Casimir inequalities for the spin-(½, 1) Heisenberg ladder with staggered dimerization

Each cell n ∈ ℤ has spins aₙ and bₙ of lengths ½ and 1 (ħ = 1), and

H = Σₙ [4 bₙ·aₙ₊₁ + 2 aₙ·bₙ₊₁ + 3 aₙ·bₙ].

Bound the ground-state energy per cell, e, in exact rationals by adding angular momenta.

Bounds and percentage ranges are rounded outwards (lower ends down, upper ends up), but a fraction's decimal after ≈ is rounded to the nearest. The gap and percentages come from the printed bounds.

Averaged over n, let x = ⟨bₙ·aₙ₊₁⟩, y = ⟨aₙ·bₙ₊₁⟩ and z = ⟨aₙ·bₙ⟩, so that e = 4x + 2y + 3z. A block here is two groups of spins, with one coupling inside each and one between them. The pairs in a group of total length A add up to [A(A + 1) − Σs(s + 1)]/2, and groups of lengths A ≥ B have a scalar product in [−B(A + 1), AB]. A block's lowest level is a linear inequality on the means, and a linear program combines these.

Single bonds give x ≥ −1, y ≥ −1 and z ≥ −1, so e ≥ −4 − 2 − 3 = −9.

Blocks of three spins:
- a₂·(b₁ + b₃) ≥ −½×(2 + 1), so x + y ≥ −3/2 (the last optimum had −2).
- a₂·(b₁ + b₂) ≥ −½×(2 + 1), so x + z ≥ −3/2 (was −2).
- a₁·(b₁ + b₂) ≥ −½×(2 + 1), so y + z ≥ −3/2 (was −2).
Then e = (3/2)(x + y) + (5/2)(x + z) + (1/2)(y + z) ≥ −9/4 − 15/4 − 3/4 = −27/4 = −6.75. An optimal point is x = −3/4, y = −3/4, z = −3/4.

Blocks of four spins:
- a₂·(b₁ + b₂ + b₃) ≥ −½×(3 + 1), so x + y + z ≥ −2 (was −9/4).
Then e = (x + y) + (x + y + z) + 2(x + z) ≥ −3/2 − 2 − 3 = −13/2 = −6.5. An optimal point is x = −1, y = −1/2, z = −1/2. Such blocks of five or six gain nothing in x, y and z alone.

All two-group blocks of up to six among seven consecutive spins (ordered a₁, b₁, a₂, …), with 12 unknowns, stay at −13/2.

From above, take products of blocks in which two groups at full length are coupled to their least total spin. The projection theorem gives the moments, and a bond between blocks has their product. Periods of 1, 2, 3 and 4 cells were searched.
- Single spins, repeated every cell: point a₁ up and b₁ down. Then x = −1/2, y = −1/2 and z = −1/2, so e ≤ −9/2 = −4.5.
- Pairs, repeated every cell: couple b₁ with a₂ to total spin ½, pointing up, so that ⟨b₁·a₂⟩ = −1, ⟨bᶻ₁⟩ = 2/3 and ⟨aᶻ₂⟩ = −1/6. Then x = −1, y = −1/9 and z = −1/9, so e ≤ −41/9 ≈ −4.5556.
- Up to five spins, repeated every three cells: couple b₁ + b₂ + b₃ (spin 3) with a₂ + a₃ (spin 1) to total spin 2, pointing down, so that, for example, ⟨b₁·a₂⟩ = −2/3, ⟨bᶻ₁⟩ = −8/9 and ⟨aᶻ₂⟩ = 1/3; point a₁ up. Then x = (−2×2/3 − 4/9)/3 = −16/27, y = (−4/9 − 2/3 − 8/27)/3 = −38/81 and z = (−4/9 − 2×2/3)/3 = −16/27, so e ≤ −412/81 ≈ −5.0864.

Numerically, locally translation-invariant density matrices on 9 spins certify e ≥ −5.984 (1 s for the best cluster tried), and a matrix-product state of bond dimension 32 certifies e ≤ −5.951 (0.6 s). The gap between the rational bounds −13/2 and −412/81 is 1.41, about 24% of |e| ≈ 5.951. By the numerical bounds, the rational lower bound's own error is 36 to 39% of that gap.

The matrix-product state has x = −0.752, y = −0.510 and z = −0.641 (uncertified). Its excess over −13/2 is the sum of each inequality's slack times its multiplier:

inequality | slack | multiplier | product
x + y ≥ −3/2 | 0.238 | 1 | 0.238
x + y + z ≥ −2 | 0.097 | 1 | 0.097
x + z ≥ −3/2 | 0.107 | 2 | 0.214

These products, from the rounded means, add up to 0.549.

With coupling J on the z bonds, e = 4x + 2y + Jz. The inequalities above give:

J | optimal x, y, z | e ≥
0 to 4 | −1, −1/2, −1/2 | −5 − (1/2)J
4 to 16 | −1/2, −1/2, −1 | −3 − J